An acceptor in a spherical valence band

The Luttinger parameters are γ₁ = 1 and γ₂ = γ₃ = 0.25. With spin-3/2 matrices J, in effective atomic units, H = 0.8125p² − 0.25(p·J)² − 1/r. Enclose E, the lowest level with total angular momentum F = 3/2 and odd parity, in the 3D continuum.

Bounds are rounded outwards (lower ones down, upper ones up), and each ε up to which W ≥ 0 is proved is rounded down. Gaps and percentages come from the printed numbers.

The bands' inverse masses are 0.5 and 1.5. The kinetic energy is ½p·Gp for a 12×12 matrix G, whose symmetric choice has eigenvalues 0 (×4), 1.25 (×6) and 2.25 (×2). The momenta commute, so ½iε_abc J_c can be added to G_ab for free, which makes them 0.5 (×10) and 3.5 (×2).

The kinetic energy is at least 0.25p², and the sector's lowest Coulomb level has n = 2, so E ≥ −1/(2·0.5·2²) ≥ −0.2500. From above, the trial function r e^(−λr) with nℓ = 2p has ⟨H⟩ = 0.3λ² − 0.5λ, and λ = 0.83 gives E ≤ −0.2083.

To prove E ≥ ε, show that H − ε has no negative eigenvalue. For a share t of the kinetic energy, write H − ε = [t(p² + λ²)/2 − 1/r] + W. The bracket is diagonal in the Sturmians, which are Coulomb functions with the common exponent λ and ⟨1/r⟩ = 1. Its entries are tλn − 1, with n = radial nodes + ℓ + 1, so only the first few are negative. W is a sum of squares ‖Xψ‖². Projecting each Xψ on a few Sturmians can only lower it, and leaves a finite matrix (Bazley–Fox).

Take t = 0.49, λ = 0.98 and ε = −0.2353, so that W = ½p·(G − 0.49)p + 0.000002. Drop the last term, which is positive. Let c₁ to c₈ be ψ's coefficients on (nℓ) = 2p, 3p, 4p, 4f, 5p, 5f, 6p, 6f. The bracket is nonnegative on all others, and on these it gives
  −0.0396c₁² + 0.4406c₂² + 0.9208c₃² + 0.9208c₄² + 1.401c₅² + 1.401c₆² + 1.8812c₇² + 1.8812c₈².
Projected on n ≤ 5, the term in p·(G − t)p adds
  0.1059(c₁ + 0.4559c₂ − 0.1114c₃ + 3.830c₄ − 0.1970c₅ + 1.693c₆ − 0.1042c₇ + 0.7182c₈)²
  + 0.1229(c₂ + 0.4491c₃ − 0.2673c₄ − 0.4321c₅ + 3.713c₆ − 0.2286c₇ + (5√210/46)c₈)²
  + 0.1148(c₃ − (10√21/77)c₄ + (√2/42)c₅ − 0.03006c₆ − 0.5091c₇ + (75√21/98)c₈)²
  + 0.1788(c₄ + 0.3336c₆ − 0.009394c₈)²
  + 0.008983(c₅ − (15√21/77)c₆ + (2√7/7)c₇ − 1.894c₈)²
  + 0.1910(c₆ + (√2/3)c₈)²
  + 0.002450(c₇)²
  + 0.1477(c₈)².
The sum has the diagonal 0.0663, 0.586, 1.06, 2.70, 1.44, 3.62, 1.93, 3.88. Eliminating c₈ down to c₁ gives the pivots 3.88, 1.91, 3.39, 1.42, 2.59, 0.993, 0.501, 0.0022. With no negative pivots, E ≥ −0.2353.

Now every square is projected on n ≤ N + 1. The upper bound is Rayleigh–Ritz's on n ≤ N, with its own λ, and both are checked in interval arithmetic.
N | functions | λ | t | lower | upper | gap/binding | seconds, given λ
2 | 1 | 0.95 | 0.498 | −0.2356 | −0.208 | 0.12 | 0.2
3 | 2 | 0.95 | 0.498 | −0.2348 | −0.208 | 0.11 | 0.1
4 | 4 | 0.95 | 0.498 | −0.23425 | −0.23340 | 0.0036 | 0.2
6 | 8 | 0.95 | 0.498 | −0.234087 | −0.233973 | 4.9e-4 | 0.1
8 | 12 | 0.95 | 0.498 | −0.234053 | −0.234016 | 1.6e-4 | 0.2
11 | 18 | 0.95 | 0.498 | −0.2340395 | −0.2340324 | 3.0e-5 | 0.2
15 | 26 | 0.95 | 0.498 | −0.2340359 | −0.23403424 | 7.1e-6 | 0.2
21 | 38 | 0.95 | 0.498 | −0.23403487 | −0.234034552 | 1.4e-6 | 0.2
29 | 54 | 0.95 | 0.498 | −0.234034636 | −0.234034567 | 2.9e-7 | 0.3
The binding energy obeys 0.234034567 ≤ −E ≤ 0.234034636, and relative gaps use its lower end. The earlier lower bounds fall short of the best upper one by 6.8% (heaviest mass) and 0.54% (the worked projection).

At N = 11 and λ = 0.95, a small t leaves more Sturmians with tλn < 1, and a large t makes W ≥ 0 fail sooner:
t | 1/(tλ) | W ≥ 0 is proved up to ε = | lower
0.05 | 21.1 | −0.0226 | none found
0.1 | 10.5 | −0.0452 | −0.23420
0.3 | 3.51 | −0.1354 | −0.234083
0.49 | 2.15 | −0.2212 | −0.2340408
0.498 | 2.11 | −0.2248 | −0.2340395

The best Ritz function's moments (uncertified), with the first trial's in brackets, are ⟨1/r⟩ ≈ 0.468 (0.415), ⟨r⟩ ≈ 2.69 (3.01) and ⟨p²⟩ ≈ 0.915 (0.689). The weights of ℓ = 1 and 3 are 0.9632 and 0.0368.

Other levels, bounded the same way:
sector | level | lower | upper | level − E ≥ | ≤
F = 3/2, even | 1 | −0.64930 | −0.64926 | −0.41527 | −0.41522
F = 5/2, odd | 1 | −0.15631 | −0.15629 | 0.07772 | 0.07775
F = 5/2, even | 1 | −0.10229 | −0.10228 | 0.13174 | 0.13176

Varying a factor on γ₂ and γ₃:
factor | binding at least | at most
0.3 | 0.14331 | 0.14332
0.6 | 0.17063 | 0.17065
0.9 | 0.21375 | 0.21377
1 | 0.23403 | 0.23404